Excited levels of a Coulomb-plus-square-root potential for strangeonium, bounded by tangent power laws

In the continuum in three dimensions, H = −2∇² + V(r), in GeV and GeV⁻¹, for two quarks of mass 0.5, with V(r) = −0.2/r + 0.7√r. A level (n,ℓ) has n radial nodes and angular momentum ℓ. Bound (0,5), (1,4), (2,2), (0,6), (4,0), (1,5), (6,0), (8,1) and (0,20), with errors relative to each level's kinetic energy.

Bounds are rounded outwards (lower ones down, upper ones up). Errors and gaps come from the printed numbers.

Here V′ = 0.2/r² + 0.35/√r is positive, and V″ = −0.4/r³ − 0.175/r^(3/2). If V is a convex function of h(r), each tangent c + a h lies below V and bounds every level from below, by min–max. Concavity gives upper bounds. Any contact radius t is valid. The tables round the best t, and give the tangent's a and c, the level in the potential a h, and the bound that results. Errors are measured from the middle of the node count's intervals, in the last table.

For h = −1/r, rV″ + 2V′ = 0.525/√r is positive, so V is convex in h. Then a = 0.2 + 0.35t^(3/2) and c = 1.05√t. The Coulomb levels give E ≥ c − 0.125a²/N², with N = n + ℓ + 1. This is best where t³V′ = 0.2t + 0.35t^(5/2) equals 4N².
level | N | t | a | c | level of a h | lower | error
(0,5) | 6 | 11 | 12.969 | 3.4825 | −0.5840 | 2.898 | 9.4%
(1,4) | 6 | 11 | 12.969 | 3.4825 | −0.5840 | 2.898 | 27%
(2,2) | 5 | 9.5 | 10.448 | 3.2363 | −0.5458 | 2.690 | 51%
(0,6) | 7 | 12.5 | 15.668 | 3.7123 | −0.6262 | 3.086 | 8.1%
(4,0) | 5 | 9.5 | 10.448 | 3.2363 | −0.5458 | 2.690 | 84%
(1,5) | 7 | 12.5 | 15.668 | 3.7123 | −0.6262 | 3.086 | 23%
(6,0) | 7 | 12.5 | 15.668 | 3.7123 | −0.6262 | 3.086 | 87%
(8,1) | 10 | 16.7 | 24.086 | 4.2909 | −0.7252 | 3.565 | 82%
(0,20) | 21 | 30 | 57.71 | 5.7511 | −0.9440 | 4.807 | 2.8%

For h = r², rV″ − V′ = −0.6/r² − 0.525/√r is negative, so V is concave in h. Then a = 0.1/t³ + 0.175/t^(3/2) and c = 0.525√t − 0.3/t. The oscillator gives E ≤ c + M√(2a), with M = 4n + 2ℓ + 3. This is best where t³V′ = 0.2t + 0.35t^(5/2) equals M².
level | M | t | a | c | level of a h | upper | error
(0,5) | 13 | 11.8 | 0.0043782 | 1.7780 | 1.2165 | 2.995 | 6.7%
(1,4) | 15 | 13.2 | 0.0036925 | 1.8847 | 1.2890 | 3.174 | 17%
(2,2) | 15 | 13.2 | 0.0036925 | 1.8847 | 1.2890 | 3.174 | 28%
(0,6) | 15 | 13.2 | 0.0036925 | 1.8847 | 1.2890 | 3.174 | 5.8%
(4,0) | 19 | 16 | 0.0027588 | 2.0813 | 1.4113 | 3.493 | 36%
(1,5) | 17 | 14.6 | 0.0031691 | 1.9855 | 1.3534 | 3.339 | 15%
(6,0) | 27 | 21 | 0.0018293 | 2.3916 | 1.6331 | 4.025 | 36%
(8,1) | 37 | 27 | 0.0012524 | 2.7169 | 1.8518 | 4.569 | 35%
(0,20) | 43 | 31 | 0.00101726 | 2.9134 | 1.9395 | 4.853 | 2.0%

For h = √r, rV″ + V′/2 = −0.3/r² is negative, so V is concave in h. Then a = 0.4/t^(3/2) + 0.7 and c = −0.6/t. By scaling, E ≤ c + 2ε(0.5a)^(4/5), where ε is a node-count bound for −∇² + √r.
level | ε | t | a | c | level of a h | upper | error
(0,5) | 3.4425 | 11.5 | 0.7102568 | −0.052174 | 3.007546 | 2.95538 | 0.13%
(1,4) | 3.5728 | 12.4 | 0.709161 | −0.04839 | 3.11753 | 3.0692 | 0.35%
(2,2) | 3.5025 | 11.9 | 0.709744 | −0.05042 | 3.05820 | 3.0078 | 0.79%
(0,6) | 3.6516 | 12.9 | 0.7086333 | −0.046512 | 3.184391 | 3.13788 | 0.089%
(4,0) | 3.7934 | 14 | 0.70764 | −0.0429 | 3.3043 | 3.262 | 1.7%
(1,5) | 3.7705 | 13.8 | 0.7078026 | −0.04348 | 3.28499 | 3.2416 | 0.26%
(6,0) | 4.3647 | 18.5 | 0.705027 | −0.03243 | 3.79075 | 3.7584 | 1.2%
(8,1) | 4.958 | 24 | 0.703402 | −0.02500 | 4.29809 | 4.2731 | 0.64%
(0,20) | 5.6054 | 31 | 0.70231749 | −0.0193548 | 4.8533252 | 4.83398 | 0.013%

A validated node count gives the true levels. They are shown with the gap between the best bounds above and the uncertified kinetic energy and mean radius:
level | E between | envelope gap | ⟨T⟩ | ⟨r⟩
(0,5) | 2.954626 and 2.954627 | 9.5% | 0.602 | 11.6
(1,4) | 3.06704 and 3.06705 | 27% | 0.624 | 12.8
(2,2) | 3.00297 and 3.00298 | 52% | 0.614 | 12.5
(0,6) | 3.137311 and 3.137312 | 8.1% | 0.637 | 13.1
(4,0) | 3.2507 and 3.2508 | 86% | 0.665 | 14.9
(1,5) | 3.23988 and 3.23989 | 24% | 0.658 | 14.2
(6,0) | 3.74925 and 3.74926 | 88% | 0.762 | 19.8
(8,1) | 4.26756 and 4.26757 | 82% | 0.862 | 25.5
(0,20) | 4.833854 and 4.833855 | 2.8% | 0.971 | 30.7

Of the eight steps between these levels in order of energy, the envelopes prove (1,4) < (0,6) and (8,1) < (0,20). Convexity in −1/r itself (Baumgartner–Grosse–Martin) puts (1,4) above (0,5) and (1,5) above (0,6), in fact by 0.11 and 0.10. Concavity in r² puts (2,2) below (1,4) and (1,4) below (0,6), in fact by 0.064 and 0.070.